A particle in a wavy disc with the harmonics 4, 5 and 6

A hard wall follows (1.5ρ cos t, ρ sin t), with ρ = 1 − 0.05 cos 4t + 0.05 cos 5t + 0.02 cos 6t. Bound the lowest eigenvalue λ of the continuum −∇² inside.

Bounds, including those on the sums u and v, are rounded outwards (lower ones down, upper ones up). Percentages come from the printed bounds.

The area is 1.50405π, so Faber–Krahn gives λ ≥ 3.845. In polar coordinates, these two sums solve −∇²ψ = k²ψ exactly, for k = 2.03 and 2.1:

u = J₀(2.03r) + 0.02 J₁(2.03r) cos θ + 0.69 J₂(2.03r) cos 2θ − 0.26 J₃(2.03r) cos 3θ − 1.1 J₄(2.03r) cos 4θ + 2.8 J₅(2.03r) cos 5θ + 5.3 J₆(2.03r) cos 6θ
v = J₀(2.1r) + 0.05 J₁(2.1r) cos θ + 0.68 J₂(2.1r) cos 2θ − 0.22 J₃(2.1r) cos 3θ − 0.96 J₄(2.1r) cos 4θ + 2.2 J₅(2.1r) cos 5θ + 4.6 J₆(2.1r) cos 6θ

Along the part of the wall that symmetry doesn't repeat, with each term rounded to three decimals and left out if that gives zero:

t | r, θ | u on the wall | v on the wall
0° | 1.530, 0.0° | −0.294 + 0.006 + 0.335 − 0.085 − 0.161 + 0.139 + 0.073 = 0.013 | −0.324 + 0.013 + 0.328 − 0.076 − 0.155 + 0.126 + 0.075 = −0.013
15° | 1.454, 10.1° | −0.243 + 0.007 + 0.314 − 0.067 − 0.105 + 0.071 + 0.027 = 0.004 | −0.278 + 0.016 + 0.310 − 0.060 − 0.102 + 0.065 + 0.028 = −0.021
30° | 1.339, 21.1° | −0.150 + 0.008 + 0.241 − 0.030 − 0.011 − 0.021 − 0.021 = 0.016 | −0.190 + 0.019 + 0.241 − 0.027 − 0.010 − 0.019 − 0.022 = −0.008
45° | 1.293, 33.7° | −0.109 + 0.008 + 0.123 + 0.012 + 0.067 − 0.066 − 0.027 = 0.008 | −0.150 + 0.018 + 0.123 + 0.011 + 0.065 − 0.061 − 0.028 = −0.022
60° | 1.226, 49.1° | −0.043 + 0.007 − 0.044 + 0.047 + 0.077 − 0.022 + 0.009 = 0.031 | −0.085 + 0.016 − 0.044 + 0.043 + 0.075 − 0.020 + 0.010 = −0.005
75° | 1.065, 68.1° | 0.131 + 0.004 − 0.193 + 0.037 − 0.002 + 0.027 + 0.007 = 0.011 | 0.090 + 0.010 − 0.197 + 0.034 − 0.002 + 0.024 + 0.007 = −0.034
90° | 0.930, 90.0° | 0.289 − 0.226 − 0.030 − 0.005 = 0.028 | 0.251 − 0.233 − 0.030 − 0.005 = −0.017
105° | 0.965, 111.9° | 0.248 − 0.004 − 0.171 − 0.029 − 0.001 − 0.017 + 0.004 = 0.030 | 0.209 − 0.011 − 0.176 − 0.027 − 0.001 − 0.016 + 0.004 = −0.018
120° | 1.169, 130.9° | 0.017 − 0.007 − 0.042 − 0.042 + 0.065 + 0.018 + 0.007 = 0.016 | −0.025 − 0.017 − 0.043 − 0.039 + 0.064 + 0.016 + 0.007 = −0.037
135° | 1.384, 146.3° | −0.189 − 0.007 + 0.127 − 0.014 + 0.083 + 0.089 − 0.039 = 0.050 | −0.226 − 0.016 + 0.126 − 0.012 + 0.081 + 0.081 − 0.041 = −0.007
150° | 1.459, 158.9° | −0.247 − 0.007 + 0.248 + 0.035 − 0.014 + 0.030 − 0.033 = 0.012 | −0.281 − 0.015 + 0.245 + 0.032 − 0.014 + 0.027 − 0.035 = −0.041
165° | 1.416, 169.9° | −0.215 − 0.008 + 0.312 + 0.064 − 0.097 − 0.064 + 0.023 = 0.015 | −0.251 − 0.017 + 0.310 + 0.058 − 0.094 − 0.058 + 0.024 = −0.028
180° | 1.380, 180.0° | −0.186 − 0.008 + 0.330 + 0.071 − 0.118 − 0.090 + 0.042 = 0.041 | −0.224 − 0.019 + 0.329 + 0.064 − 0.114 − 0.082 + 0.044 = −0.002

A fine grid with a bound on the second derivative proves u ≥ 0.0035 and v ≤ −0.0020 on the whole wall. As v(0) = 1, a nodal domain of v lies inside, so λ ≤ 2.1² = 4.41. If u were negative somewhere inside, that nodal domain would have the level 2.03², and so by Faber–Krahn an area of at least 1.403π. For r ≤ 0.35, |Jₘ(x)| ≤ (x/2)ᵐ/m! gives u ≥ J₀(0.7105) − 0.054 > 0. The remaining area 1.38155π is too small. So u is positive, and by Barta λ ≥ 2.03² = 4.1209. Linear programs for the coefficients, which must leave a margin for the gaps in the grid, give:

highest order | lower | upper | gap/upper | time
0 | 2.47 | 6.85 | 64% | 0.2 s
1 | 2.59 | 6.69 | 61% | 0.3 s
2 | 3.61 | 4.84 | 25% | 0.3 s
4 | 3.87 | 4.65 | 17% | 0.6 s
7 | 4.16 | 4.37 | 4.8% | 0.9 s
11 | 4.237 | 4.299 | 1.4% | 1.2 s
17 | 4.259 | 4.276 | 0.40% | 1.7 s

The best lower bound, 4.259, beats Faber–Krahn by 11%.